Sturmian bounds for LiHe₂H⁷⁺ as a square

Nuclei 1–4, of charges 2, 2, 3, 1, are fixed in order around a square of side 1.5 about the origin of the xy plane, with 1 on the x axis. An electron in ℝ³, at distances r₁, …, r₄ from them, has H = −½Δ − 2/r₁ − 2/r₂ − 3/r₃ − 1/r₄ in atomic units. We enclose its ground energy E.

Bounds are rounded outwards (lower ones down, upper ones up), and the ratios Mv/v up for E's lower bound and down for its upper one. Gaps and percentages of −E come from the printed bounds.

The point group is Cs, and no two sites are equivalent. The table gives the distances Rᵢⱼ, the potential of the other charges Zⱼ, and ⟨H⟩ (rounded up) in each nucleus's own 1s orbital. Distances, overlaps and matrices are shown rounded, but used unrounded.
site | to 1 | to 2 | to 3 | to 4 | Σ Zⱼ/Rᵢⱼ | 1s energy
1 | 0 | 1.5 | 2.12 | 1.5 | 3.41 | −5.39
2 | 1.5 | 0 | 1.5 | 2.12 | 3.80 | −5.77
3 | 2.12 | 1.5 | 0 | 1.5 | 2.94 | −7.44
4 | 1.5 | 2.12 | 1.5 | 0 | 4.28 | −4.31
Site 3 gives E ≤ −7.44, and merging all 8 units of charge gives E ≥ −32.

In the inner product of −½Δ + k²/2, k/rᵢ = Σₙ Pᵢₙ/n, where Pᵢₙ projects on the n² Sturmians of shell n about site i (hydrogen orbitals, all with exponent k). So H ≥ −k²/2 exactly when K = Σ ZᵢPᵢₙ/n is at most k (Birman–Schwinger). Past shell N, replacing 1/n by 1/(N+1) raises K and gives a lower bound on E, while replacing it by 0 gives an upper bound. As Σₙ Pᵢₙ = 1, either leaves a finite matrix.

For N = 1, K ≤ 4 + ½Σ ZᵢPᵢ₁, and that sum's nonzero eigenvalues are those of Mᵢⱼ = S(Rᵢⱼ)Zⱼ, with the overlap S(R) = (1+kR)e^(−kR). For a positive v, the top one lies between the least and greatest (Mv)ᵢ/vᵢ (Collatz–Wielandt). At k = 5.6, S(1.5) = 0.0021 and the rest are under 0.0005. With v = 1 the greatest ratio is 3.007. So K ≤ 4 + 3.007/2 ≤ 5.6, and E ≥ −15.68.
For the upper bound, K ≥ Σ ZᵢPᵢ₁. At k = 3, S(1.5) = 0.061 and S(2.12) = 0.013. Here are M and a v:
M | 1 | 2 | 3 | 4 | v | Mv/v
1 | 2 | 0.122 | 0.038 | 0.061 | 0 | –
2 | 0.122 | 2 | 0.183 | 0.013 | 1 | 3.099
3 | 0.025 | 0.122 | 3 | 0.061 | 6 | 3.020
4 | 0.122 | 0.025 | 0.183 | 1 | 0 | –
So K reaches 3.020 ≥ 3, and E ≤ −4.5.

More shells, with k tuned, give these bounds in interval arithmetic. Only functions invariant under Cs are needed, as the ground state is positive.
N | functions | tail 8/(N+1) | lower | upper | gap/(−E) | time
1 | 4 | 4 | −15.2 | −4.5 | 143% | 20 ms
2 | 16 | 8/3 | −10.9 | −5.0 | 79% | 20 ms
3 | 40 | 2 | −9.12 | −5.93 | 43% | 30 ms
4 | 80 | 8/5 | −8.32 | −6.61 | 23% | 40 ms
6 | 224 | 8/7 | −7.80 | −7.17 | 8.4% | 0.1 s
8 | 480 | 8/9 | −7.66 | −7.34 | 4.3% | 0.4 s
12 | 1456 | 8/13 | −7.58 | −7.46 | 1.6% | 3.5 s
13 | 1820 | 4/7 | −7.563 | −7.473 | 1.2% | 5.1 s
From N = 8 to 13 the gap falls like N^−2.6. The upper bound passes site 3's −7.44 by N = 12. An uncertified Ritz calculation in 235 Gaussians gives −7.526.

A cut only misprices the weight beyond it. Here, uncertified, are the N = 13 trial state's weights ⟨Pᵢₙ⟩ in percent, the Gaussians' ⟨1/rᵢ⟩ = −∂E/∂Zᵢ, and the same derivative of the N = 2 lower bound.
site | n=1 | 2 | 3 | 4 | 5 | 6 | 7 | n>7 | ⟨1/rᵢ⟩ | at N=2
1 | 0.3 | 1.0 | 4.6 | 13.5 | 21.9 | 18.1 | 9.5 | 31.1 | 0.505 | 1.55
2 | 2.5 | 6.4 | 18.1 | 27.5 | 17.1 | 7.5 | 5.3 | 15.6 | 0.745 | 1.55
3 | 87.9 | 9.4 | 1.6 | 0.6 | 0.2 | 0.1 | 0.1 | 0.1 | 2.85 | 4.65
4 | 0.5 | 4.3 | 17.4 | 30.1 | 19.0 | 7.3 | 5.4 | 16.0 | 0.686 | 1.55
So ⟨−½Δ⟩ ≈ −7.526 + 2×0.505 + 2×0.745 + 3×2.85 + 0.686 ≈ 4.2. Cutting only some sites from 8 shells to 2 drops the lower bound from −7.652 to −8.878 for {1} (16% of −E), −8.555 for {2} (12%), −8.067 for {4} (5.6%) and −7.669 for {3} (0.23%).

Multiplying every length by t, at N = 8, with the nuclear repulsion U ≥ 13.77/t:
t | E | gap/(−E) | E + U at least
0.25 | [−16.450, −16.423] | 0.16% | 38.6
0.5 | [−11.053, −10.991] | 0.56% | 16.4
0.75 | [−8.75, −8.59] | 1.9% | 9.61
1 | [−7.66, −7.34] | 4.4% | 6.11
1.25 | [−7.09, −6.59] | 7.6% | 3.92
1.5 | [−6.77, −6.08] | 11% | 2.41
2 | [−6.47, −5.35] | 21% | 0.415
E rises with t (Lieb–Simon), so each row's lower bound holds out to the next, starting from −32 at t = 0. That keeps E + U above Li²⁺'s −4.5 for all t ≤ 2.